Raising a lower bound with T1 and T2 operators, a few at a time: 4 electrons in 6 orbitals of H₂ beside beryllium dihydride, 3.25 Å apart, with one electron added

H₂ beside beryllium dihydride, stacked in parallel 3.25 Å apart (atoms 1 to 2 are the first one's). It lies in the yz plane. Bond lengths in Å: H1–H2 0.78; Be–H4 1.28. We keep 4 electrons in 6 localized RHF/cc-pVDZ orbitals, and freeze the other 4. Filled in the mean field: 1 = σ(H1–H2), 2 = σ(Be–H4). Empty: 3 = px(Be), 4 = pz(Be), 5 = σ*(H1–H2), 6 = σ*(Be–H4).

Let a_p and b_p remove an up and a down electron from orbital p, and E_pq = a_p†a_q + b_p†b_q. Then H = Σ h_pq E_pq + ½ Σ (pq|rs) (E_pq E_rs − δ_qr E_ps) is defined by these rounded integrals, with h_pq = h_qp and (pq|rs) = (qp|rs) = (rs|pq). Any others are set to zero. That can drop small repulsion integrals, apart from their mean field, which we add to h. With that and the rounding, this H is only a model of the active space. Energies are in millihartree.
h11 = −1547, h22 = −1363, h33 = −819, h44 = −851, h55 = −867, h66 = −606, h12 = −4, h14 = 16, h15 = −14, h16 = 2, h24 = −37, h25 = −2, h26 = 96, h46 = −39, h56 = −16
(11|11) = 646, (11|22) = 155, (11|33) = 155, (11|44) = 175, (11|55) = 615, (11|66) = 157, (22|22) = 575, (22|33) = 329, (22|44) = 331, (22|55) = 153, (22|66) = 532, (33|33) = 365, (33|44) = 329, (33|55) = 153, (33|66) = 329, (44|44) = 369, (44|55) = 171, (44|66) = 331, (55|55) = 632, (55|66) = 155, (66|66) = 531
(14|14) = 4, (15|15) = 158, (23|23) = 28, (24|24) = 29, (26|26) = 123, (34|34) = 19, (36|36) = 30, (46|46) = 30
(11|14) = −31, (11|16) = −11, (11|24) = 18, (11|25) = 3, (11|26) = 5, (11|46) = 21, (11|56) = −2, (22|12) = −2, (22|14) = 8, (22|15) = 7, (22|16) = 5, (22|25) = −4, (22|26) = −107, (22|56) = −2, (33|14) = 8, (33|16) = 2, (33|25) = −2, (33|26) = 30, (33|56) = −2, (44|14) = 9, (44|16) = 3, (44|25) = −2, (44|26) = 30, (55|14) = −30, (55|16) = −10, (55|24) = 18, (55|25) = 3, (55|26) = 5, (55|46) = 20, (55|56) = −2, (66|12) = −2, (66|14) = 8, (66|15) = 6, (66|16) = 5, (66|25) = −3, (66|26) = −114, (66|56) = −2
(15|26) = −2, (15|45) = −12, (15|46) = 2, (15|56) = −4, (23|36) = 26, (24|46) = 26

Here we add one electron, and keep the same orbitals and geometry.

E₀ is the lowest energy of this finite-basis H for 5 electrons with total spin 1/2. ⟨H⟩ is linear in the moments γ_pq = ⟨E_pq⟩ and Γ(pq|rs) = ⟨E_pq E_rs⟩ − δ_qr γ_ps, the spin-free one- and two-electron reduced density matrices (RDMs). As H is real, we can take the state to be real, with γ_pq = γ_qp and Γ(pq|rs) = Γ(rs|pq) = Γ(qp|sr). Minimizing ⟨H⟩ over all values of the moments that meet a chosen set of necessary conditions is a semidefinite program, and gives a lower bound (the variational 2-RDM method, or bootstrap).

Our operators are the excitations E_pq, the triplet excitations M_pq = √6 b_p†a_q, the singlet pairs S_pq = b_q a_p + b_p a_q, the triplet pairs T_pq = √6 a_q a_p, the hole pairs S† and T†, and c_p = √2 a_p and c†. The square roots only clear fractions. Averaging a state over all directions of its spin leaves γ and Γ unchanged, so we always do so, for trial states too. Then γ and Γ determine the averages of our operators' products, through ⟨a_p†a_q⟩ = γ_pq/2, ⟨a_p†b_r†b_s a_q⟩ = [2Γ(pq|rs) + Γ(ps|rq)]/6 and ⟨a_p†a_r†a_s a_q⟩ = [Γ(pq|rs) − Γ(ps|rq)]/6, and the same with a and b exchanged.

The N-representability conditions that we impose are:
- Sum rules, two for the number of electrons and one for the total spin: Σ γ_pp = 5, Σ_r Γ(pq|rr) = 4γ_pq and Σ Γ(pq|qp) = −4.
- The square O†O has ⟨O†O⟩ ≥ 0 for every real combination O of the operators in a chosen basis, so that their moment matrix ⟨A†B⟩ is positive semidefinite. It has a block for each type of operator, and the constant 1 counts as type E. Complete blocks give the P (S, T), Q (S†, T†) and G (E, M) conditions.

For a cubic operator O, the three-body terms cancel in the anticommutator {O†, O} = O†O + OO†, which we take as its square. So ⟨{O†, O}⟩ ≥ 0 is one more condition on the same moments (Erdahl). Cubic operators in the basis get blocks of their own, with entries ⟨{A†, B}⟩. The blocks Ec and Ma hold the products E_pq c_r (spin 1/2) and M_pq a_r (spin 3/2), and if complete they give the T2 condition. Sc and Ta hold S_pq c_r (spin 1/2) and T_pq a_r (spin 3/2), and give T1. Not all are independent, as S_pq c_r + S_qr c_p + S_rp c_q = 0. As in the T2′ condition, block Ec can also take linear operators L′ and L″, through ⟨(O + L′)†(O + L′) + (O + L″)(O + L″)†⟩ ≥ 0. We still write this as ⟨{O†, O}⟩, counting L′ and L″ among O's terms and marking them, as in c1′ and c1″.

This H is small enough to diagonalize, so we do that first. To make a trial state, we take the main kets of the exact lowest state, and optimize and round their amplitudes. This trial state, which we don't normalize, gives an upper bound. In its kets, pq creates the singlet pair a_p†b_q† + a_q†b_p†, pp creates a_p†b_p†, and a lone p creates a_p†.
ψ = 500|11 22 3⟩ − 59|22 55 3⟩ − 41|11 66 3⟩ + 21|11 36 2⟩ − 14|11 44 3⟩ − 7|14 22 3⟩ + 5|55 66 3⟩ + 2|11 26 3⟩ − 2|36 55 2⟩ + 2|44 55 3⟩ + |11 24 3⟩ + |11 25 3⟩ − |16 22 3⟩ − |22 56 3⟩
Its energy is U ≈ −3889.978, and its correlation energy, counted from its first ket, is 32. The orbitals hold 1.97, 1.98, 1.00, 0.00, 0.03 and 0.02 electrons. By the gap we mean U minus the lower bound, and by a gain or loss a rise or fall of the lower bound. We also use E₀ to judge our progress and decide when to stop.

We start with every linear and quadratic operator in the basis. The bound is then −3891.878.

At each step we look for single operators or small groups that would rule out the current minimizer, and shortlist them, mainly by cheap estimates that use ψ. We try each candidate by solving again, and keep the one that raises the bound most per operator. Those that we show or work through are picked afterwards: the winner, and a sample that favours large gains and violations. Choices are made before rounding, and ties or very near ties are broken arbitrarily. Gains, losses and computed bounds follow from the rounded gaps, so a very small gain or loss shows as zero. Moments, matrix entries, weights and other diagnostics are each rounded from unrounded values, so they can disagree in the last digits, or show as zero when small. Numbers are computed in floating point unless they are called proved. Proved bounds are rounded outwards, and the windows between them come from the printed numbers, as do percentages. By the minimizer we mean the optimal moments, taken near their analytic centre if they aren't unique.

The dual solution is a certificate: it writes ⟨H⟩ as the bound plus nonnegative terms, such as weighted squares. A term's slack is its value in ψ, so the slacks add up to the gap and show where the bound, or ψ, falls short. In a tight certificate, an operator's square can therefore have a large weight only if the operator nearly annihilates ψ. A certificate's split into squares isn't unique, so squares that we quote in different places can come from different splits. If a square averages to −v at the minimizer, forcing it up to zero should raise the bound by about kv²/2, where k is its stiffness. A new operator often gains more than that, since it allows other squares too. One extra solve gives the stiffness of every square: 1/k = gᵀ(∇²Φ)⁻¹g, where g is the gradient of that average with respect to the independent moments, and Φ = −μ Σ log det is the interior-point solver's barrier, summed over the blocks and scalar inequalities, at the central path's point with μ = gap/200.

Step 1. The gap is 1.900. We try 29 candidates, and show 8.
Slack in each block or other part of the certificate, leaving out any that rounds to zero: E 0.34, M 0.59, S 0.41, S† 0.17, T 0.39.
Terms with most slack, taking at most one from each block: the square of M26 + 0.39 M22 − 0.09 M62 − 0.06 M33 + … with weight 156 has 0.45; the square of T26 − 0.03 T25 + 0.03 T46 + … with weight 44 has 0.23; the square of S36 − 0.14 S34 + 0.11 S23 + … with weight 27 has 0.19.
(a) The minimizer has γ44 = 0.017 (0.002 in ψ) and Γ(46|64) = −0.007 (0.000 in ψ; coefficient 30 in ⟨H⟩, counting every term with this moment). For A = S46c2,
⟨{A†, A}⟩ = 4 − 2γ22 − 2γ44 − 2γ66 + Γ(22|44) + Γ(22|66) + 2Γ(44|66) + 2Γ(46|64) = −0.0063
So O = A has ⟨{O†, O}⟩ = −0.0063, against 0.0032 in ψ.
Adding S46c2 would give the enlarged matrix the lowest eigenvalue −0.0063, whose eigenvector's square has stiffness 2500, which suggests a gain of 0.050. It gains 0.067.
(b) The minimizer has γ44 = 0.017 (0.002 in ψ) and γ66 = 0.0188 (0.0165 in ψ). For A = S66c2 and B = S44c2,
⟨{A†, A}⟩ = 8 − 4γ22 − 8γ66 + 4Γ(22|66) + 4Γ(66|66) = −0.002
⟨{A†, B}⟩ = 4Γ(46|46) = 0.035, ⟨{B†, B}⟩ = 8 − 4γ22 − 8γ44 + 4Γ(22|44) + 4Γ(44|44) = 0.06
So O = A − 0.5B has ⟨{O†, O}⟩ = −0.022, against 0.0046 in ψ.
Adding S44c2 and S66c2 would give eigenvalue −0.018 and stiffness 1500, so we expect 0.24. They gain 0.222, and separately they gain 0.000 and 0.004.
(c) For A = M21a5,
⟨{A†, A}⟩ = 3γ22 − 2Γ(11|22) + Γ(11|55) − Γ(12|21) − Γ(15|51) − 2Γ(22|55) − Γ(25|52) = −0.0029
So O = A has ⟨{O†, O}⟩ = −0.0029, against 0.0012 in ψ.
Adding M21a5 would give eigenvalue −0.0029 and stiffness 6000, so we expect 0.025. It gains 0.025.
Gains from other candidates: E46c2 → 0.013; M22a6 and M32a3 → 0.500; M32a6 → 0.011; M52a6 → 0.000; S66c2 → 0.004.
We keep M22a6 and M32a3. To see why M22a6 and M32a3 go together, note that M22a6|11 36 2⟩ = M32a3|11 22 3⟩. These kets have amplitudes 21 and 500 in ψ, so they cancel in M22a6 − 0.042 M32a3. Its square averages to 0.0045 in ψ, against 0.010 for M22a6 alone. The new certificate has M32a3 in the square of M22a6 − 0.06 M32a3, with weight 65, and its cross terms with M32a3 supply 15 of the coefficient 52 of Γ(23|36) in ⟨H⟩.

Step 2. The gap is 1.400. We try 30 candidates, and show 7.
Terms with most slack: the square of M22a6 − 0.06 M32a3 with weight 65 has 0.33; the square of E23 + 0.25 E36 + 0.08 E63 + 0.03 E35 + … with weight 23 has 0.18.
The off-diagonal moments that lower the minimizer's energy most, relative to ψ, are Γ(23|36) = −0.074 (−0.052 in ψ; coefficient 52 in ⟨H⟩), Γ(26|26) = −0.170 (−0.162 in ψ; coefficient 123 in ⟨H⟩) and γ24 = 0.017 (0.004 in ψ; coefficient −74 in ⟨H⟩).
Gains from some candidates: E32c6 → 0.015; E32c6 and E36c6 → 0.067; M31a5 → 0.054; M42a6 → 0.009; M53a5 → 0.007; M54a5 → 0.001; T13a5 → 0.040.
A larger group can help where its members can't. So when progress is slow, we may also add many of a block's operators at once, and repeatedly drop those that the certificate needs least. Of the groups along the way that are small enough for one step (never over 14) and keep over 15% of the gain that the pruning starts with, we take the one that gains most per operator. Blocks that are hardly violated or lack fewer than four operators are left out. A dash means that the operators added gain too little to be worth pruning, or that pruning left no such group. In blocks Ec, Ma and Sc the pruning starts from only 64 of the missing operators.
block | lowest eigenvalue if complete | missing operators | gain from all | group left by pruning | its gain | per operator
Ec | −0.048 | 228 | 1.357 | E24c6, E32c2, E32c6, E36c2, E36c6, E42c6, E46c2 | 0.405 | 0.058
Ma | −0.021 | 88 | 0.522 | M33a6, M42a4, M62a6 | 0.174 | 0.058
Sc | −0.023 | 90 | 1.045 | S22c6, S44c6 | 0.335 | 0.168
Ta | −0.0092 | 20 | 0.175 | T13a5, T14a5 | 0.104 | 0.052
We keep S22c6 and S44c6.

Step 3. The gap is 1.065. We try 31 candidates, and show 10.
(a) The minimizer has γ44 = 0.011 (0.002 in ψ). For A = S11c4 and B = S55c4,
⟨{A†, A}⟩ = 8 − 8γ11 − 4γ44 + 4Γ(11|11) + 4Γ(11|44) = 0.086
⟨{A†, B}⟩ = 4Γ(15|15) = −0.92, ⟨{B†, B}⟩ = 8 − 4γ44 − 8γ55 + 4Γ(44|55) + 4Γ(55|55) = 7.91
So O = A + 0.1B has ⟨{O†, O}⟩ = −0.019, against 0.0086 in ψ.
Adding S11c4 and S55c4 would give eigenvalue −0.022 and stiffness 11, so we expect 0.003. They gain 0.006, though neither helps alone.
(b) The minimizer has γ66 = 0.0191 (0.0165 in ψ). For A = S22c6, B = S33c6 and C = S44c6,
⟨{A†, A}⟩ = 8 − 8γ22 − 4γ66 + 4Γ(22|22) + 4Γ(22|66) = 0.00869
⟨{A†, B}⟩ = 4Γ(23|23) = −0.0074, ⟨{B†, B}⟩ = 8 − 8γ33 − 4γ66 + 4Γ(33|33) + 4Γ(33|66) = 0.080
⟨{A†, C}⟩ = 4Γ(24|24) = −0.261, ⟨{B†, C}⟩ = 4Γ(34|34) = 0.00, ⟨{C†, C}⟩ = 8 − 8γ44 − 4γ66 + 4Γ(44|44) + 4Γ(44|66) = 7.86
So O = A + 0.1B + 0.03C has ⟨{O†, O}⟩ = −0.00058, against 0.00011 in ψ.
Adding S33c6 would give eigenvalue −0.00067 and stiffness 14000, so we expect 0.003. It gains 0.016.
(c) The minimizer has Γ(35|53) = 0.004 (−0.014 in ψ; coefficient 0 in ⟨H⟩) and Γ(33|55) = 0.010 (0.027 in ψ). For A = T13a5,
⟨{A†, A}⟩ = 6 − 3γ11 − 3γ33 − 3γ55 + Γ(11|33) + Γ(11|55) − Γ(13|31) − Γ(15|51) + Γ(33|55) − Γ(35|53) = −0.008
So O = A has ⟨{O†, O}⟩ = −0.0080, against 0.00061 in ψ.
Adding T13a5 would give eigenvalue −0.0081 and stiffness 970, so we expect 0.032. It gains 0.063.
Gains from other candidates: E21c5 → 0.005; E32c6 → 0.008; M31a5 → 0.055; M53a5 → 0.008; S15c6 → 0.005; S22c3 and S23c6 → 0.035; T14a5 → 0.003.
We keep T13a5, which takes three electrons from σ(H1–H2), px(Be) and σ*(H1–H2).

Step 4. The gap is 1.002. We try 29 candidates, and show 8.
Slack by part: E 0.19, M 0.13, S 0.13, S† 0.09, T 0.06, Ma 0.37, Sc 0.02, Ta 0.01.
The minimizer has Γ(23|36) = −0.070 (−0.052 in ψ; coefficient 52 in ⟨H⟩). For A = M22a6, B = M62a4 and C = M32a3,
⟨{A†, A}⟩ = 3γ22 − 3Γ(22|22) − Γ(22|66) − 2Γ(26|62) = 0.00974
⟨{A†, B}⟩ = −3Γ(26|46) = 0.0061, ⟨{B†, B}⟩ = 3γ66 + Γ(22|44) − 2Γ(22|66) − Γ(24|42) − Γ(26|62) − 2Γ(44|66) − Γ(46|64) = 0.09
⟨{A†, C}⟩ = −2Γ(23|36) − Γ(26|33) = 0.1694, ⟨{B†, C}⟩ = −Γ(33|46) − 2Γ(34|63) = 0.003, ⟨{C†, C}⟩ = 3γ33 − Γ(22|33) − 2Γ(23|32) − 3Γ(33|33) = 2.95
So O = A − 0.07B − 0.06C has ⟨{O†, O}⟩ = −0.00036, against 0.0052 in ψ.
Adding M62a4 would give eigenvalue −0.00040 and stiffness 63000, so we expect 0.005. It gains 0.013.
Other candidates:
add | lowest eigenvector of the enlarged matrix | eigenvalue −v | eigenvector's square in ψ | k | kv²/2 | gain
E15c5, E44c1, E55c1 | 0.8 E55c1 − 0.5 E44c1 − 0.2 E15c5 | −0.019 | 0.0028 | 120 | 0.022 | 0.033
M31a5 | M31a5 | −0.0019 | 0.00061 | 1900 | 0.003 | 0.007
M54a5 | M54a5 | −0.0048 | 0.00005 | 1200 | 0.014 | 0.018
M54a5, M54a6 | M54a5 + 0.2 M54a6 − 0.06 M22a6 + … | −0.0091 | 0.0044 | 640 | 0.026 | 0.035
S22c3, S36c2, S66c3 | S36c2 − 0.04 S22c3 + 0.04 S66c3 | −0.0071 | 0.0021 | 1600 | 0.040 | 0.033
S44c2, S66c2 | 0.9 S66c2 − 0.4 S44c2 + 0.04 S22c6 + … | −0.0080 | 0.0016 | 3000 | 0.10 | 0.095
T14a5 | T14a5 | −0.0048 | 0.00005 | 3700 | 0.043 | 0.066
We keep T14a5, which takes three electrons from σ(H1–H2), pz(Be) and σ*(H1–H2). Since T14a5 takes an electron from the nearly empty pz(Be), and its adjoint puts an electron into the nearly full σ(H1–H2), both nearly annihilate ψ, and its square averages to about 0 there.

Step 5. The gap is 0.936. We try 32 candidates, and show 5.
Terms with most slack: the square of M22a6 − 0.06 M32a3 with weight 75 has 0.37; the square of M26 − 0.08 M62 − 0.08 M44 − 0.05 M33 + … with weight 165 has 0.11.
Gains from some candidates: E15c5, E44c1 and E55c1 → 0.036; M55a6 → 0.023; S11c4 and S55c4 → 0.010; S22c3, S36c2 and S66c3 → 0.027; S44c2 and S66c2 → 0.081.
We again add many operators at once and prune them. In blocks Ec, Ma and Sc the pruning starts from only 64 of the missing operators.
block | lowest eigenvalue if complete | missing operators | gain from all | group left by pruning | its gain | per operator
Ec | −0.063 | 228 | 0.894 | E11c5, E22c5, E33c5, E51c1, E66c5 | 0.036 | 0.0072
Ma | −0.033 | 88 | 0.196 | M11a3, M11a5, M21a5, M24a5, M24a6, M41a5, M42a4, M53a5, M61a5 | 0.064 | 0.0071
Sc | −0.043 | 88 | 0.584 | S33c6, S44c2, S66c2 | 0.107 | 0.036
Ta | −0.0054 | 18 | 0.088 | – | – | –
We keep S44c2 and S66c2.

Step 6. The gap is 0.855. We try 31 candidates, and show 4.
Gains from some candidates: M55a6 → 0.019; S11c4 and S55c4 → 0.007; S33c6 → 0.026; T12a3 → 0.004.
We again add many operators at once and prune them. In blocks Ec, Ma and Sc the pruning starts from only 64 of the missing operators.
block | lowest eigenvalue if complete | missing operators | gain from all | group left by pruning | its gain | per operator
Ec | −0.061 | 228 | 0.813 | E32c2, E32c6, E36c2, E36c6 | 0.067 | 0.017
Ma | −0.030 | 88 | 0.175 | M11a5, M21a5, M24a5, M24a6, M31a5, M33a6, M41a5, M42a4, M51a4, M61a5, M62a6, M65a6 | 0.101 | 0.0084
Sc | −0.039 | 86 | 0.503 | S22c3, S33c6, S36c2, S66c3 | 0.085 | 0.021
Ta | −0.0032 | 18 | 0.068 | T12a5, T15a6, T45a6 | 0.026 | 0.0087
We keep S33c6, which takes three electrons from px(Be) and σ*(Be–H4).

Step 7. The gap is 0.829. We try 49 candidates, and show 14.
(a) The minimizer has Γ(55|66) = 0.008 (0.000 in ψ). For A = M55a6,
⟨{A†, A}⟩ = 3γ55 − 3Γ(55|55) − Γ(55|66) − 2Γ(56|65) = −0.0011
So O = A has ⟨{O†, O}⟩ = −0.0011, against 0.00002 in ψ.
Adding M55a6 would give eigenvalue −0.0022 and stiffness 9000, so we expect 0.022. It gains 0.018.
(b) The minimizer has Γ(22|33) = 1.964 (1.982 in ψ) and Γ(23|36) = −0.070 (−0.052 in ψ; coefficient 52 in ⟨H⟩). For A = S36c2, B = S22c3 and C = S66c3,
⟨{A†, A}⟩ = 4 − 2γ22 − 2γ33 − 2γ66 + Γ(22|33) + Γ(22|66) + 2Γ(33|66) + 2Γ(36|63) = 0.009
⟨{A†, B}⟩ = 2γ26 − 2Γ(22|26) − 2Γ(23|36) − 2Γ(26|33) = 0.20, ⟨{B†, B}⟩ = 8 − 8γ22 − 4γ33 + 4Γ(22|22) + 4Γ(22|33) = 3.96
⟨{A†, C}⟩ = 2γ26 + 2Γ(23|36) − 2Γ(26|66) = −0.20, ⟨{B†, C}⟩ = 4Γ(26|26) = −0.66, ⟨{C†, C}⟩ = 8 − 4γ33 − 8γ66 + 4Γ(33|66) + 4Γ(66|66) = 4.01
So O = A − 0.04B + 0.04C has ⟨{O†, O}⟩ = −0.0081, against 0.0017 in ψ.
Adding S22c3, S36c2 and S66c3 would give eigenvalue −0.0088 and stiffness 2900, so we expect 0.11. They gain 0.059, though none of them helps alone.
(c) The minimizer has Γ(33|55) = 0.012 (0.027 in ψ) and Γ(35|53) = −0.005 (−0.014 in ψ; coefficient 0 in ⟨H⟩). For A = T13a5 and B = T34a5,
⟨{A†, A}⟩ = 6 − 3γ11 − 3γ33 − 3γ55 + Γ(11|33) + Γ(11|55) − Γ(13|31) − Γ(15|51) + Γ(33|55) − Γ(35|53) = 0
⟨{A†, B}⟩ = 3γ14 + Γ(13|34) − Γ(14|33) − Γ(14|55) + Γ(15|54) = −0.047, ⟨{B†, B}⟩ = 6 − 3γ33 − 3γ44 − 3γ55 + Γ(33|44) + Γ(33|55) − Γ(34|43) − Γ(35|53) + Γ(44|55) − Γ(45|54) = 2.95
So O = A + 0.02B has ⟨{O†, O}⟩ = −0.00070, against 0.00015 in ψ.
Adding T34a5 would give eigenvalue −0.00076 and stiffness 31000, so we expect 0.009. It gains 0.013.
Gains from other candidates: E11c5, E33c5 and E51c1 → 0.001; E15c4 and E51c4 → 0.005; E15c5, E44c1 and E55c1 → 0.015; S11c4, S11c6 and S55c4 → 0.009; S11c4 and S55c4 → 0.006; S14c2 → 0.003; S22c3 and S23c6 → 0.025; S22c3, S23c6 and S66c3 → 0.049; S23c6 → 0.001; S23c6 and S66c3 → 0.024; S66c4 → 0.005.
We keep S22c3, S36c2 and S66c3. Note that S36c2|11 36 2⟩ = S22c3|11 22 3⟩ and S36c2|11 26 3⟩ = −0.5 S22c3|11 22 3⟩. In ψ, |11 36 2⟩, |11 26 3⟩ and |11 22 3⟩ have amplitudes 21, 2 and 500, so they cancel in S36c2 − 0.04 S22c3. Its square averages to 0.0069 in ψ, against 0.014 for S36c2 alone. The new certificate has S22c3 in the square of S36c2 − 0.04 S22c3 + 0.04 S66c3, with weight 10.

Step 8. The gap is 0.770. We try 31 candidates, and show 11.
(a) The minimizer has Γ(22|33) = 1.967 (1.982 in ψ). For A = S23c6, B = S22c3 and C = S66c3,
⟨{A†, A}⟩ = 4 − 2γ22 − 2γ33 − 2γ66 + 2Γ(22|33) + Γ(22|66) + 2Γ(23|32) + Γ(33|66) = 0.0012
⟨{A†, B}⟩ = 2γ26 − 2Γ(22|26) + 2Γ(23|36) = −0.13, ⟨{B†, B}⟩ = 8 − 8γ22 − 4γ33 + 4Γ(22|22) + 4Γ(22|33) = 3.97
⟨{A†, C}⟩ = 2γ26 − 2Γ(23|36) − 2Γ(26|33) − 2Γ(26|66) = 0.13, ⟨{B†, C}⟩ = 4Γ(26|26) = −0.66, ⟨{C†, C}⟩ = 8 − 4γ33 − 8γ66 + 4Γ(33|66) + 4Γ(66|66) = 4.00
So O = A + 0.03B − 0.03C has ⟨{O†, O}⟩ = −0.0060, against 0.0023 in ψ.
Adding S23c6 would give eigenvalue −0.0072 and stiffness 980, so we expect 0.025. It gains 0.019.
(b) The minimizer has Γ(36|63) = 0.000 (−0.004 in ψ; coefficient 30 in ⟨H⟩) and Γ(66|66) = 0.0152 (0.0133 in ψ). For A = M63a6,
⟨{A†, A}⟩ = 3γ66 − Γ(33|66) − 2Γ(36|63) − 3Γ(66|66) = −0.0034
So O = A has ⟨{O†, O}⟩ = −0.0034, against 0.00014 in ψ.
Adding M63a6 would give eigenvalue −0.0034 and stiffness 3800, so we expect 0.022. It gains 0.032.
(c) The minimizer has Γ(22|33) = 1.967 (1.982 in ψ). For A = S26c3 and B = S36c2,
⟨{A†, A}⟩ = 4 − 2γ22 − 2γ33 − 2γ66 + Γ(22|33) + 2Γ(22|66) + 2Γ(26|62) + Γ(33|66) = 0.0023
⟨{A†, B}⟩ = −2 + γ22 + γ33 + γ66 − Γ(22|66) + Γ(23|32) − Γ(26|62) − Γ(33|66) − Γ(36|63) = −0.0092, ⟨{B†, B}⟩ = 4 − 2γ22 − 2γ33 − 2γ66 + Γ(22|33) + Γ(22|66) + 2Γ(33|66) + 2Γ(36|63) = 0.017
So O = A + 0.5B has ⟨{O†, O}⟩ = −0.0027, against 0.0013 in ψ.
Adding S26c3 would give eigenvalue −0.0030 and stiffness 5500, so we expect 0.025. It gains 0.019.
Gains from other candidates: E15c5, E44c1 and E55c1 → 0.018; M24a6 → 0.017; M53a5 → 0.000; M55a6 → 0.004; M62a4 → 0.013; S11c4 and S55c4 → 0.004; S22c4 → 0.006; T34a5 → 0.005.
We keep M63a6, which takes two electrons from px(Be) and σ*(Be–H4) and puts one into σ*(Be–H4).

Step 9. The gap is 0.738. We try 31 candidates, and show 9.
Slack by part: E 0.19, M 0.09, S 0.05, S† 0.02, T 0.06, Ma 0.20, Sc 0.12, Ta 0.01.
add | eigenvector | −v | in ψ | k | kv²/2 | gain
E15c5, E44c1, E55c1 | 0.8 E55c1 − 0.5 E44c1 − 0.2 E15c5 | −0.017 | 0.0029 | 99 | 0.014 | 0.017
M55a6 | 0.9 M55a6 + 0.5 M22a6 − 0.03 M32a3 | −0.0013 | 0.0012 | 7600 | 0.006 | 0.005
S11c4, S55c4 | S11c4 + 0.1 S55c4 + … | −0.018 | 0.0060 | 15 | 0.002 | 0.005
S23c6 | 0.9 S23c6 − 0.4 S36c2 + 0.04 S22c3 − 0.04 S66c3 | −0.010 | 0.0027 | 1100 | 0.055 | 0.041
S26c3 | 0.8 S36c2 + 0.6 S26c3 + … | −0.0038 | 0.0010 | 6300 | 0.045 | 0.041
S26c4 | 0.9 S26c4 + 0.4 S66c2 − 0.1 S44c2 − 0.04 S22c6 + … | −0.0023 | 0.0020 | 6600 | 0.017 | 0.023
S46c2 | 0.9 S46c2 − 0.3 S66c2 + 0.1 S22c6 + 0.09 S44c2 + … | −0.0020 | 0.0030 | 2100 | 0.004 | 0.005
T14a6 | T14a5 + 0.1 T14a6 | −0.0010 | 0.0012 | 3800 | 0.002 | 0.004
T15a6 | 0.8 T15a6 − 0.7 T14a5 | −0.0011 | 0.00052 | 5000 | 0.003 | 0.005
We keep S23c6, which takes three electrons from σ(Be–H4), px(Be) and σ*(Be–H4). Since S23c6 takes an electron from the nearly empty σ*(Be–H4), and its adjoint puts an electron into the nearly full σ(Be–H4), both nearly annihilate ψ, and its square averages to only 0.0058 there. The new certificate has S23c6 in the square of S36c2 − 0.21 S23c6 − 0.05 S22c3 + 0.05 S66c3, with weight 28, and its cross terms with S23c6 supply 12 of the coefficient 28 of Γ(23|32) in ⟨H⟩.

Step 10. The gap is 0.697. We try 30 candidates, and show 8.
Terms with most slack: the square of M22a6 − 0.05 M32a3 with weight 38 has 0.18; the square of T34 − 0.05 T36 + … with weight 34 has 0.09; the square of S22c6 + 0.61 S66c2 − 0.24 S44c2 + 0.05 S33c6 + … with weight 49 has 0.08.
add | eigenvector | −v | in ψ | k | kv²/2 | gain
M22a3 | 0.9 M63a6 + 0.4 M22a3 | −0.00086 | 0.00070 | 36000 | 0.013 | 0.018
M55a6 | 0.9 M55a6 + 0.5 M22a6 − 0.03 M32a3 | −0.0013 | 0.0011 | 6500 | 0.005 | 0.005
S11c4, S55c4 | S11c4 + 0.1 S55c4 + … | −0.025 | 0.0060 | 13 | 0.004 | 0.005
S24c6 | S24c6 − 0.09 S66c2 + 0.04 S44c2 + … | −0.0069 | 0.0037 | 3400 | 0.081 | 0.062
S24c6, S46c2 | 0.7 S24c6 − 0.7 S46c2 − 0.03 S66c2 + … | −0.012 | 0.0058 | 1700 | 0.12 | 0.105
S35c6 | 0.8 S36c2 − 0.6 S23c6 − 0.05 S22c3 − 0.03 S35c6 + … | −0.0010 | 0.0040 | 2900 | 0.001 | 0.004
S46c2 | S46c2 + … | −0.0066 | 0.0033 | 4900 | 0.11 | 0.075
T14a6 | T14a5 + 0.1 T14a6 | −0.0011 | 0.0013 | 3200 | 0.002 | 0.003
We keep S46c2, which takes three electrons from σ(Be–H4), pz(Be) and σ*(Be–H4).

Step 11. The gap is 0.622. We try 31 candidates, and show 9.
(a) The minimizer has γ44 = 0.014 (0.002 in ψ). For A = S11c4, B = S11c6 and C = S55c4,
⟨{A†, A}⟩ = 8 − 8γ11 − 4γ44 + 4Γ(11|11) + 4Γ(11|44) = 0.084
⟨{A†, B}⟩ = −4γ46 + 4Γ(11|46) = −0.031, ⟨{B†, B}⟩ = 8 − 8γ11 − 4γ66 + 4Γ(11|11) + 4Γ(11|66) = 0.15
⟨{A†, C}⟩ = 4Γ(15|15) = −0.92, ⟨{B†, C}⟩ = 0, ⟨{C†, C}⟩ = 8 − 4γ44 − 8γ55 + 4Γ(44|55) + 4Γ(55|55) = 7.91
So O = A + 0.2B + 0.1C has ⟨{O†, O}⟩ = −0.027, against 0.015 in ψ.
Adding S11c4, S11c6 and S55c4 would give eigenvalue −0.029 and stiffness 14, so we expect 0.006. They gain 0.009, though none of them helps alone.
(b) The minimizer has γ44 = 0.014 (0.002 in ψ) and Γ(24|42) = −0.011 (0.000 in ψ; coefficient 29 in ⟨H⟩). For A = S24c6,
⟨{A†, A}⟩ = 4 − 2γ22 − 2γ44 − 2γ66 + 2Γ(22|44) + Γ(22|66) + 2Γ(24|42) + Γ(44|66) = −0.0044
So O = A has ⟨{O†, O}⟩ = −0.0044, against 0.0032 in ψ.
Adding S24c6 would give eigenvalue −0.0055 and stiffness 1400, so we expect 0.021. It gains 0.030.
(c) The minimizer has Γ(24|42) = −0.011 (0.000 in ψ; coefficient 29 in ⟨H⟩). For A = M22a6, B = M44a6 and C = M32a3,
⟨{A†, A}⟩ = 3γ22 − 3Γ(22|22) − Γ(22|66) − 2Γ(26|62) = 0.00829
⟨{A†, B}⟩ = −Γ(22|44) − 2Γ(24|42) = 0.0046, ⟨{B†, B}⟩ = 3γ44 − 3Γ(44|44) − Γ(44|66) − 2Γ(46|64) = 0.026
⟨{A†, C}⟩ = −2Γ(23|36) − Γ(26|33) = 0.1566, ⟨{B†, C}⟩ = 0, ⟨{C†, C}⟩ = 3γ33 − Γ(22|33) − 2Γ(23|32) − 3Γ(33|33) = 2.96
So O = A − 0.2B − 0.05C has ⟨{O†, O}⟩ = −0.00077, against 0.0046 in ψ.
Adding M44a6 would give eigenvalue −0.00076 and stiffness 14000, so we expect 0.004. It gains 0.009.
Gains from other candidates: E15c5, E44c1 and c1″ → 0.025; M22a3 → 0.013; S11c4 and S55c4 → 0.006; S25c4 → 0.009; S26c4 → 0.030; T14a6 → 0.005.
We keep S24c6, which takes three electrons from σ(Be–H4), pz(Be) and σ*(Be–H4).

Step 12. The gap is 0.592. We try 31 candidates, and show 9.
(a) The minimizer has γ44 = 0.013 (0.002 in ψ). For A = S11c4 and B = S55c4,
⟨{A†, A}⟩ = 8 − 8γ11 − 4γ44 + 4Γ(11|11) + 4Γ(11|44) = 0.088
⟨{A†, B}⟩ = 4Γ(15|15) = −0.92, ⟨{B†, B}⟩ = 8 − 4γ44 − 8γ55 + 4Γ(44|55) + 4Γ(55|55) = 7.91
So O = A + 0.1B has ⟨{O†, O}⟩ = −0.017, against 0.0086 in ψ.
Adding S11c4 and S55c4 would give eigenvalue −0.020 and stiffness 14, so we expect 0.003. They gain 0.005, though neither helps alone. The new minimizer satisfies this square mainly by moving Γ(11|44) from 0.0082 to 0.0131.
(b) The minimizer has γ44 = 0.013 (0.002 in ψ). For A = S46c2, B = S24c6 and C = S66c4,
⟨{A†, A}⟩ = 4 − 2γ22 − 2γ44 − 2γ66 + Γ(22|44) + Γ(22|66) + 2Γ(44|66) + 2Γ(46|64) = 0.0001
⟨{A†, B}⟩ = −2 + γ22 + γ44 + γ66 − Γ(22|44) − Γ(24|42) + Γ(26|62) − Γ(44|66) − Γ(46|64) = −0.0001, ⟨{B†, B}⟩ = 4 − 2γ22 − 2γ44 − 2γ66 + 2Γ(22|44) + Γ(22|66) + 2Γ(24|42) + Γ(44|66) = 0.0002
⟨{A†, C}⟩ = 2γ26 + 2Γ(24|46) − 2Γ(26|66) = −0.070, ⟨{B†, C}⟩ = 2γ26 − 2Γ(24|46) − 2Γ(26|44) − 2Γ(26|66) = −0.066, ⟨{C†, C}⟩ = 8 − 4γ44 − 8γ66 + 4Γ(44|66) + 4Γ(66|66) = 7.87
So O = A + 0.9B + 0.02C has ⟨{O†, O}⟩ = −0.0019, against 0.00016 in ψ.
Adding S66c4 would give eigenvalue −0.0014 and stiffness 69000, so we expect 0.068. It gains 0.081.
Gains from other candidates: E15c5, E44c1 and E55c1 → 0.022; M22a3 → 0.008; M62a3 → 0.003; S11c4, S11c6 and S55c4 → 0.009; S12c4 → 0.004; S12c6 → 0.004; S24c5 → 0.009.
We keep S66c4, which takes three electrons from pz(Be) and σ*(Be–H4). The new certificate has S66c4 in the square of S46c2 + 0.91 S24c6 + 0.15 S66c2 + 0.015 S66c4 + …, with weight 53.

Step 13. The gap is 0.511. We try 32 candidates, and show 6.
Slack by part: E 0.11, M 0.09, S 0.05, S† 0.02, T 0.01, Ma 0.04, Sc 0.19.
add | eigenvector | −v | in ψ | k | kv²/2 | gain
S11c4, S55c4 | S11c4 + 0.1 S55c4 + … | −0.021 | 0.0060 | 13 | 0.003 | 0.006
S24c5 | S24c6 + 0.2 S24c5 − 0.1 S46c2 + 0.07 S22c6 + … | −0.0020 | 0.0049 | 4200 | 0.008 | 0.022
S25c4 | 0.9 S24c6 + 0.5 S46c2 − 0.2 S25c4 + 0.07 S22c6 + … | −0.0018 | 0.0019 | 7800 | 0.013 | 0.034
S26c1 | 0.6 S24c6 + 0.6 S66c2 − 0.4 S26c1 − 0.2 S44c2 + … | −0.0030 | 0.0015 | 1400 | 0.006 | 0.031
T14a6 | T14a5 + 0.3 T14a6 | −0.0041 | 0.0053 | 1200 | 0.010 | 0.014
T23a5, T23a6 | 0.8 T23a6 − 0.4 T23a5 + 0.3 T13a5 | −0.0057 | 0.013 | 330 | 0.005 | 0.003
We keep S25c4, which takes three electrons from σ(Be–H4), pz(Be) and σ*(H1–H2).

Step 14. The gap is 0.477. We try 31 candidates, and show 10.
Terms with most slack: the square of S36c2 − 0.32 S23c6 − 0.05 S22c3 + 0.05 S66c3 with weight 32 has 0.08; the square of M26 − 0.08 M62 − 0.07 M44 − 0.05 M33 + … with weight 197 has 0.05; the square of M22a6 − 0.05 M32a3 with weight 9.4 has 0.043.
(a) The minimizer has γ44 = 0.013 (0.002 in ψ). For A = S11c4, B = S11c6 and C = S55c4,
⟨{A†, A}⟩ = 8 − 8γ11 − 4γ44 + 4Γ(11|11) + 4Γ(11|44) = 0.076
⟨{A†, B}⟩ = −4γ46 + 4Γ(11|46) = −0.03, ⟨{B†, B}⟩ = 8 − 8γ11 − 4γ66 + 4Γ(11|11) + 4Γ(11|66) = 0.14
⟨{A†, C}⟩ = 4Γ(15|15) = −0.93, ⟨{B†, C}⟩ = 0, ⟨{C†, C}⟩ = 8 − 4γ44 − 8γ55 + 4Γ(44|55) + 4Γ(55|55) = 7.92
So O = A + 0.2B + 0.1C has ⟨{O†, O}⟩ = −0.037, against 0.015 in ψ.
Adding S11c4, S11c6 and S55c4 would give eigenvalue −0.038 and stiffness 14, so we expect 0.010. They gain 0.012, though none of them helps alone.
(b) The minimizer has γ44 = 0.013 (0.002 in ψ) and Γ(12|26) = 0.009 (0.004 in ψ; coefficient 0 in ⟨H⟩). For A = S66c2, B = S26c1 and C = S44c2,
⟨{A†, A}⟩ = 8 − 4γ22 − 8γ66 + 4Γ(22|66) + 4Γ(66|66) = 0.0071
⟨{A†, B}⟩ = 2γ16 + 2Γ(12|26) − 2Γ(16|66) = 0.0041, ⟨{B†, B}⟩ = 4 − 2γ11 − 2γ22 − 2γ66 + Γ(11|22) + Γ(11|66) + 2Γ(22|66) + 2Γ(26|62) = 0.009
⟨{A†, C}⟩ = 4Γ(46|46) = 0.0205, ⟨{B†, C}⟩ = −2Γ(14|64) = −0.0047, ⟨{C†, C}⟩ = 8 − 4γ22 − 8γ44 + 4Γ(22|44) + 4Γ(44|44) = 0.062
So O = A − 0.5B − 0.4C has ⟨{O†, O}⟩ = −0.0031, against 0.0029 in ψ.
Adding S26c1 would give eigenvalue −0.0043 and stiffness 830, so we expect 0.008. It gains 0.033.
(c) The minimizer has γ44 = 0.013 (0.002 in ψ) and Γ(24|42) = −0.011 (0.000 in ψ; coefficient 29 in ⟨H⟩). For A = S24c6 and B = S12c6,
⟨{A†, A}⟩ = 4 − 2γ22 − 2γ44 − 2γ66 + 2Γ(22|44) + Γ(22|66) + 2Γ(24|42) + Γ(44|66) = 0.0006
⟨{A†, B}⟩ = −2γ14 + 2Γ(12|24) + 2Γ(14|22) + Γ(14|66) = −0.0073, ⟨{B†, B}⟩ = 4 − 2γ11 − 2γ22 − 2γ66 + 2Γ(11|22) + Γ(11|66) + 2Γ(12|21) + Γ(22|66) = 0.010
So O = A + 0.5B has ⟨{O†, O}⟩ = −0.0042, against 0.0040 in ψ.
Adding S12c6 would give eigenvalue −0.0067 and stiffness 140, so we expect 0.003. It gains 0.016.
Gains from other candidates: E15c5, E44c1 and E55c1 → 0.037; M52a6 → 0.002; S11c4 and S55c4 → 0.009; S15c2 → 0.001; S25c6 → 0.007; S45c1 → 0.001; S56c2 → 0.004.
We keep S26c1, which takes three electrons from σ(H1–H2), σ(Be–H4) and σ*(Be–H4).

Step 15. The gap is 0.444. We try 31 candidates, and show 10.
(a) The minimizer has Γ(22|55) = 0.035 (0.054 in ψ). For A = S25c6 and B = S25c4,
⟨{A†, A}⟩ = 4 − 2γ22 − 2γ55 − 2γ66 + 2Γ(22|55) + Γ(22|66) + 2Γ(25|52) + Γ(55|66) = −0.005
⟨{A†, B}⟩ = −2γ46 + Γ(22|46) + Γ(46|55) = 0.010, ⟨{B†, B}⟩ = 4 − 2γ22 − 2γ44 − 2γ55 + Γ(22|44) + 2Γ(22|55) + 2Γ(25|52) + Γ(44|55) = 0.03
So O = A − 0.3B has ⟨{O†, O}⟩ = −0.0083, against 0.0092 in ψ.
Adding S25c6 would give eigenvalue −0.012 and stiffness 400, so we expect 0.029. It gains 0.018.
(b) The minimizer has Γ(22|33) = 1.960 (1.982 in ψ). For A = S23c6, B = S13c6, C = S22c3 and D = S66c3,
⟨{A†, A}⟩ = 4 − 2γ22 − 2γ33 − 2γ66 + 2Γ(22|33) + Γ(22|66) + 2Γ(23|32) + Γ(33|66) = 0.0072
⟨{A†, B}⟩ = −2γ12 + 2Γ(12|33) + Γ(12|66) + 2Γ(13|32) = −0.0164, ⟨{B†, B}⟩ = 4 − 2γ11 − 2γ33 − 2γ66 + 2Γ(11|33) + Γ(11|66) + 2Γ(13|31) + Γ(33|66) = 0.043
⟨{A†, C}⟩ = 2γ26 − 2Γ(22|26) + 2Γ(23|36) = −0.118, ⟨{B†, C}⟩ = −2Γ(12|62) = 0.00, ⟨{C†, C}⟩ = 8 − 8γ22 − 4γ33 + 4Γ(22|22) + 4Γ(22|33) = 3.96
⟨{A†, D}⟩ = 2γ26 − 2Γ(23|36) − 2Γ(26|33) − 2Γ(26|66) = 0.113, ⟨{B†, D}⟩ = 2γ16 − 2Γ(13|36) − 2Γ(16|33) − 2Γ(16|66) = 0.00, ⟨{C†, D}⟩ = 4Γ(26|26) = −0.66, ⟨{D†, D}⟩ = 8 − 4γ33 − 8γ66 + 4Γ(33|66) + 4Γ(66|66) = 4.02
So O = A + 0.3B + 0.03C − 0.02D has ⟨{O†, O}⟩ = −0.0044, against 0.0057 in ψ.
Adding S13c6 would give eigenvalue −0.0061 and stiffness 75, so we expect 0.001. It gains 0.002.
Gains from other candidates: E12c6 → 0.005; E15c5, E44c1 and E55c1 → 0.024; M12a6 → 0.006; S11c4 and S55c4 → 0.004; S12c6 → 0.004; S26c5 → 0.013; S35c2 → 0.000; T25a6 → 0.006.
We keep S25c6, which takes three electrons from σ(Be–H4), σ*(H1–H2) and σ*(Be–H4).

Step 16. The gap is 0.426. We try 30 candidates, and show 11.
(a) The minimizer has γ44 = 0.013 (0.002 in ψ). For A = S46c2 and B = S22c4,
⟨{A†, A}⟩ = 4 − 2γ22 − 2γ44 − 2γ66 + Γ(22|44) + Γ(22|66) + 2Γ(44|66) + 2Γ(46|64) = 0.00056
⟨{A†, B}⟩ = 2γ26 − 2Γ(22|26) − 2Γ(24|46) − 2Γ(26|44) = 0.0094, ⟨{B†, B}⟩ = 8 − 8γ22 − 4γ44 + 4Γ(22|22) + 4Γ(22|44) = 0.089
So O = A − 0.1B has ⟨{O†, O}⟩ = −0.00043, against 0.0026 in ψ.
Adding S22c4 would give eigenvalue −0.00056 and stiffness 40000, so we expect 0.006. It gains 0.013.
(b) The minimizer has Γ(23|32) = −0.980 (−0.990 in ψ; coefficient 28 in ⟨H⟩). For A = M22a3, B = M23a6 and C = M62a3,
⟨{A†, A}⟩ = 3γ22 − 3Γ(22|22) − Γ(22|33) − 2Γ(23|32) = 0.0048
⟨{A†, B}⟩ = 3Γ(22|26) + Γ(23|36) − Γ(26|33) = −0.129, ⟨{B†, B}⟩ = 3γ22 − 2Γ(22|33) − 2Γ(22|66) − Γ(23|32) − Γ(26|62) + Γ(33|66) − Γ(36|63) = 3.01
⟨{A†, C}⟩ = 3γ26 − 3Γ(22|26) − Γ(23|36) − 2Γ(26|33) = 0.122, ⟨{B†, C}⟩ = 3Γ(26|26) = −0.49, ⟨{C†, C}⟩ = 3γ66 + Γ(22|33) − 2Γ(22|66) − Γ(23|32) − Γ(26|62) − 2Γ(33|66) − Γ(36|63) = 2.96
So O = A + 0.04B − 0.04C has ⟨{O†, O}⟩ = −0.0042, against 0.00022 in ψ.
Adding M22a3, M23a6 and M62a3 would give eigenvalue −0.0045 and stiffness 12000, so we expect 0.12. They gain 0.079, and separately they gain 0.002, 0.004 and 0.007.
(c) The minimizer has γ44 = 0.013 (0.002 in ψ) and Γ(24|42) = −0.010 (0.000 in ψ; coefficient 29 in ⟨H⟩). For A = S24c6, B = S24c1 and C = S26c1,
⟨{A†, A}⟩ = 4 − 2γ22 − 2γ44 − 2γ66 + 2Γ(22|44) + Γ(22|66) + 2Γ(24|42) + Γ(44|66) = 0.00058
⟨{A†, B}⟩ = −2γ16 + Γ(16|22) + Γ(16|44) = −0.00167, ⟨{B†, B}⟩ = 4 − 2γ11 − 2γ22 − 2γ44 + Γ(11|22) + Γ(11|44) + 2Γ(22|44) + 2Γ(24|42) = 0.0115
⟨{A†, C}⟩ = γ14 − Γ(12|24) − Γ(14|22) + Γ(16|64) = 0.00004, ⟨{B†, C}⟩ = −2γ46 + Γ(11|46) + 2Γ(22|46) + 2Γ(24|62) = −0.00839, ⟨{C†, C}⟩ = 4 − 2γ11 − 2γ22 − 2γ66 + Γ(11|22) + Γ(11|66) + 2Γ(22|66) + 2Γ(26|62) = 0.0075
So O = A + 0.6B + 0.6C has ⟨{O†, O}⟩ = −0.00058, against 0.0042 in ψ.
Adding S24c1 would give eigenvalue −0.0015 and stiffness 890, so we expect 0.001. It gains 0.005.
Gains from other candidates: E35c1 → 0.000; S11c4 and S55c4 → 0.002; S12c5 → 0.001; S13c6 → 0.003; S16c2 → 0.004; S16c3 → 0.002; S35c6 → 0.002; S45c1 → 0.003.
We keep M22a3, M23a6 and M62a3.

In tables, O combines the new operators, and perhaps some already in the basis, so that its square has a negative average at the minimizer.

Steps 17 to 23, showing only what we keep:
step | gap | add | O | ⟨{O†, O}⟩ | in ψ | gain
17 | 0.347 | M43a4 | M22a3 − 0.8 M63a6 + 0.2 M43a4 + 0.04 M23a6 − 0.04 M62a3 | −0.00085 | 0.00017 | 0.014
18 | 0.333 | S22c1 | S22c6 + 0.2 S26c1 + 0.06 S33c6 + 0.033 S44c6 + 0.007 S22c1 | −0.00025 | 0.00026 | 0.011
19 | 0.322 | M53a5 | M53a5 + 0.6 M63a6 | −0.0024 | 0.00007 | 0.010
20 | 0.312 | M11a3 | M11a3 | −0.0050 | 0.0012 | 0.006
21 | 0.306 | E15c5, E44c1, E55c1 | E55c1 − 0.7 E44c1 − 0.2 E15c5 | −0.026 | 0.0070 | 0.015
22 | 0.291 | E33c1 | E55c1 − 0.3 E44c1 − 0.23 E15c5 − 0.03 E33c1 | −0.0014 | 0.00072 | 0.006
23 | 0.285 | E66c1 | E55c1 − 0.3 E66c1 − 0.23 E15c5 | −0.0036 | 0.0064 | 0.005

Step 24. The gap is 0.280. We try 47 candidates, and show 6.
Terms with most slack: the square of S23c6 − 0.51 S36c2 + 0.04 S22c3 − 0.04 S66c3 with weight 26 has 0.08; the square of M26 − 0.08 M62 − 0.06 M44 − 0.04 M33 + … with weight 200 has 0.039; the square of E11 + E55 + 0.64 E15 − 2.22 + … with weight 233 has 0.028.
Gains from some candidates: c1″ → 0.001; M23a4 → 0.003; S12c5 → 0.001; S13c6 → 0.001; S25c1 → 0.003; T15a6 → 0.003.
We again add many operators at once and prune them. In blocks Ec, Ma and Sc the pruning starts from only 64 of the missing operators.
block | lowest eigenvalue if complete | missing operators | gain from all | group left by pruning | its gain | per operator
Ec | −0.010 | 223 | 0.239 | E22c3, E23c2, E26c3, E63c2 | 0.017 | 0.0043
Ma | −0.0052 | 81 | 0.049 | M11a5, M14a5, M23a4, M31a5, M41a5 | 0.008 | 0.0016
Sc | −0.0092 | 74 | 0.065 | S12c5, S15c6, S22c4, S25c1, S45c6 | 0.011 | 0.0022
Ta | −0.0012 | 18 | 0.015 | T12a5, T12a6, T15a6, T45a6 | 0.010 | 0.0025
We keep E22c3, E23c2, E26c3 and E63c2.

At steps 18 and 21 we also tried adding many operators at once and pruning them, but got no better small group. With 36 operators added, the bound is −3890.241 and the gap is 0.263. We stop here to keep the program small.

To judge what completing one block would gain, we can add up kv²/2 over the negative eigenvectors that it would have at the last minimizer:
block | lowest eigenvalue | Σ kv²/2 | gain
Ec | −0.010 | 0.070 | 0.222
Ma | −0.0057 | 0.021 | 0.052
Sc | −0.010 | 0.010 | 0.054
Ta | −0.0013 | 0.004 | 0.014
Completing every cubic block would leave a gap of 0.040.

To see which of the first 18 choices still matter, we take each out of the final basis in turn:
operators | gain when added | loss if removed now
M22a6, M32a3 | 0.500 | 0.000
S22c6, S44c6 | 0.335 | 0.316
T13a5 | 0.063 | 0.000
T14a5 | 0.066 | 0.016
S44c2, S66c2 | 0.081 | 0.091
S33c6 | 0.026 | 0.020
S22c3, S36c2, S66c3 | 0.059 | 0.063
M63a6 | 0.032 | 0.011
S23c6 | 0.041 | 0.005
S46c2 | 0.075 | 0.047
S24c6 | 0.030 | 0.042
S66c4 | 0.081 | 0.050
S25c4 | 0.034 | 0.008
S26c1 | 0.033 | 0.008
S25c6 | 0.018 | 0.007
M22a3, M23a6, M62a3 | 0.079 | 0.112
M43a4 | 0.014 | 0.011
S22c1 | 0.011 | 0.011

The sum-of-squares certificate for the conditions that we chose, rounded to rational numbers and verified in exact arithmetic, proves E₀ ≥ −3890.241. These are some of its main squares:
weight | operator | slack
316 | E11 + E55 − 0.08 E14 − 2.13 + … | 0.021
194 | M26 − 0.08 M62 − 0.06 M44 − 0.04 M33 + … | 0.042
77 | S22c6 + 0.43 S66c2 − 0.13 S44c2 + 0.04 S33c6 + … | 0.026
37 | M22a3 − 0.34 M63a6 − 0.08 M53a5 + 0.08 M11a3 + … | 0.004
33 | E23c2 + 0.5 E22c3 + 0.04 E63c2 + 0.03 E26c3 | 0.040
7.1 | E55c1 − 0.23 E15c5 − 0.16 E44c1 − 0.05 E66c1 + … | 0.003
Note that (E55c1)†|22 55 3⟩ = −2 (E15c5)†|11 22 3⟩. These kets have amplitudes −59 and 500 in ψ, so they cancel in the adjoint of E55c1 − 0.24 E15c5. Its square averages to 0.0017 in ψ, against 0.11 for E55c1 alone.

With the trial state, we have proved −3890.241 ≤ E₀ ≤ −3889.977, a window of 0.264, or 0.83% of ψ's correlation energy. Our earlier diagonalization gave E₀ ≈ −3890.018, so the lower bound is off by 0.223 and the upper by 0.041.